Exact dimer ground states of a spin-½ chain with two dimers per cell

Each cell n ∈ ℤ has spins aₙ, bₙ, cₙ and dₙ of length ½ (ħ = 1), in that order. With Tₙ = aₙ + bₙ and Uₙ = cₙ + dₙ,

H = D + λV, D = Σₙ [0.5 Tₙ² + Uₙ²], V = Σₙ [aₙ·Uₙ + aₙ₊₁·Uₙ − bₙ₊₁·Uₙ].

Singlets on these dimers have energy 0. Bracket the range −λ₋ ≤ λ ≤ λ₊ in which no state is lower.

Bounds are rounded outwards (lower ones down, upper ones up), but values after ≈ are rounded to the nearest. Percentages come from the printed bounds.

If C is a spin, or a sum of spins, outside a dimer of total spin T, and has length at most ℓ, then −r T²/2 ≤ C·T ≤ ℓ T²/2, with r = 1 for ℓ = ½ and ℓ + 1 otherwise, the triplet being the worst case. H ≥ 0 as long as each dimer's term in D pays for its terms in λV.

For λ > 0, the terms of V, grouped by dimer, obey (aₙ + aₙ₊₁)·Uₙ − bₙ₊₁·Uₙ ≥ −(2 + 1/2) Uₙ²/2, so λ₊ ≥ 4/5. H is also the sum of the translates of

0.5 T₂² + 0.65 U₁² + 0.35 U₂² + λ[a₂·U₂ + a₂·U₁ − b₂·U₁],

which on c₁…d₂ first turns negative at |λ| = 1.7000 for total spin 0, 1.2227 for 1 and 1.2613 for 2 (and no sooner for any other), so λ₊ ≥ 1.222.

Any state with ⟨λV⟩ < 0 wins once |λ| > ⟨D⟩/|⟨V⟩|. Trial states that gained little or nothing are left out. As a product state that repeats every two cells, couple b₁ + c₁ (spin 1) with a₁ to total spin ½, pointing up, so that, for example, ⟨a₁·b₁⟩ = −1/2, ⟨bᶻ₁⟩ = 1/3 and ⟨aᶻ₁⟩ = −1/6; likewise d₁ + b₂ with a₂, pointing up; couple c₂ with d₂ to a singlet, so that ⟨c₂·d₂⟩ = −3/4. Per cell this has ⟨D⟩ = 10/9 and ⟨V⟩ = −53/72, so λ₊ ≤ 80/53 ≈ 1.5094. The best state of a finite run, with singlets elsewhere, gives λ₊ ≤ 1.2800 on a₁…b₂ (total spin 1). The shares printed above for c₁…d₂ are rounded, so its optimized bound below is higher. Sharing each term among its copies in a cluster, equally or optimally, gives these lower bounds on λ₊:

best cluster tried of each length | equal shares | optimized | short of 1.28 by | time
c₁…d₂ | 0.9999 | 1.226 | 4.2% | 0.02 s
c₁…a₃ | 1.029 | 1.227 | 4.1% | 0.02 s
c₁…b₃ | 0.9099 | 1.2726 | 0.58% | 0.03 s
b₁…b₃ | 0.9099 | 1.2726 | 0.58% | 0.05 s
c₁…d₃ | 0.956 | 1.2727 | 0.57% | 0.2 s
c₁…a₄ | 1.096 | 1.2727 | 0.57% | 0.7 s
c₁…b₄ | 1.067 | 1.2765 | 0.27% | 4 s

So 1.2765 ≤ λ₊ ≤ 1.28. The lower bound comes from the row c₁…b₄, and the upper from the finite run a₁…b₂, by separate certificates that are not printed.

For λ < 0, the terms of −V, grouped by dimer, obey bₙ₊₁·Uₙ − (aₙ + aₙ₊₁)·Uₙ ≥ −(1 + 1) Uₙ²/2, so λ₋ ≥ 1. H is also the sum of the translates of

0.25 T₂² + 0.25 T₃² + 0.45 U₁² + 0.55 U₂² + λ[a₂·U₂ + 0.9 a₂·U₁ + 0.1 a₃·U₂ − 0.4 b₂·U₁ − 0.6 b₃·U₂],

which on c₁…b₃ first turns negative at |λ| = 1.8005 for total spin 0, 1.3615 for 1, 1.32596 for 2 and 2.0926 for 3 (and no sooner for any other), so λ₋ ≥ 1.325.

As a product state that repeats every two cells, couple d₁ + a₂ (spin 1) with b₂ to total spin ½, pointing up, so that, for example, ⟨d₁·b₂⟩ = −1/2, ⟨dᶻ₁⟩ = 1/3 and ⟨bᶻ₂⟩ = −1/6; likewise c₂ + d₂ with b₃, pointing up; point a₁, c₁ up. Per cell this has ⟨D⟩ = 19/8 and ⟨V⟩ = 107/72, so λ₋ ≤ 171/107 ≈ 1.5981. Finite runs give λ₋ ≤ 1.4382 on a₁…b₂ (total spin 1) and 1.3901 on a₁…b₃ (2). Matrix-product states of bond dimension χ give λ₋ ≤ 2.4195/1.8079 ≤ 1.3383 (χ = 4). The shares printed above for c₁…b₃ are rounded, so its optimized bound below is higher. Clusters give these lower bounds on λ₋:

best cluster tried of each length | equal shares | optimized | short of 1.3383 by | time
a₁…b₂ | 1.277 | 1.307 | 2.3% | 0.02 s
a₁…c₂ | 1.277 | 1.307 | 2.3% | 0.02 s
c₁…b₃ | 1.151 | 1.326 | 0.92% | 0.03 s
b₁…b₃ | 1.151 | 1.326 | 0.92% | 0.05 s
a₁…b₃ | 1.2999 | 1.328 | 0.77% | 0.1 s
a₁…c₃ | 1.2999 | 1.328 | 0.77% | 0.4 s
c₁…b₄ | 1.238 | 1.3324 | 0.44% | 4 s

So 1.3324 ≤ λ₋ ≤ 1.3383. The lower bound comes from the row c₁…b₄, and the upper from the state with χ = 4, by separate certificates that are not printed.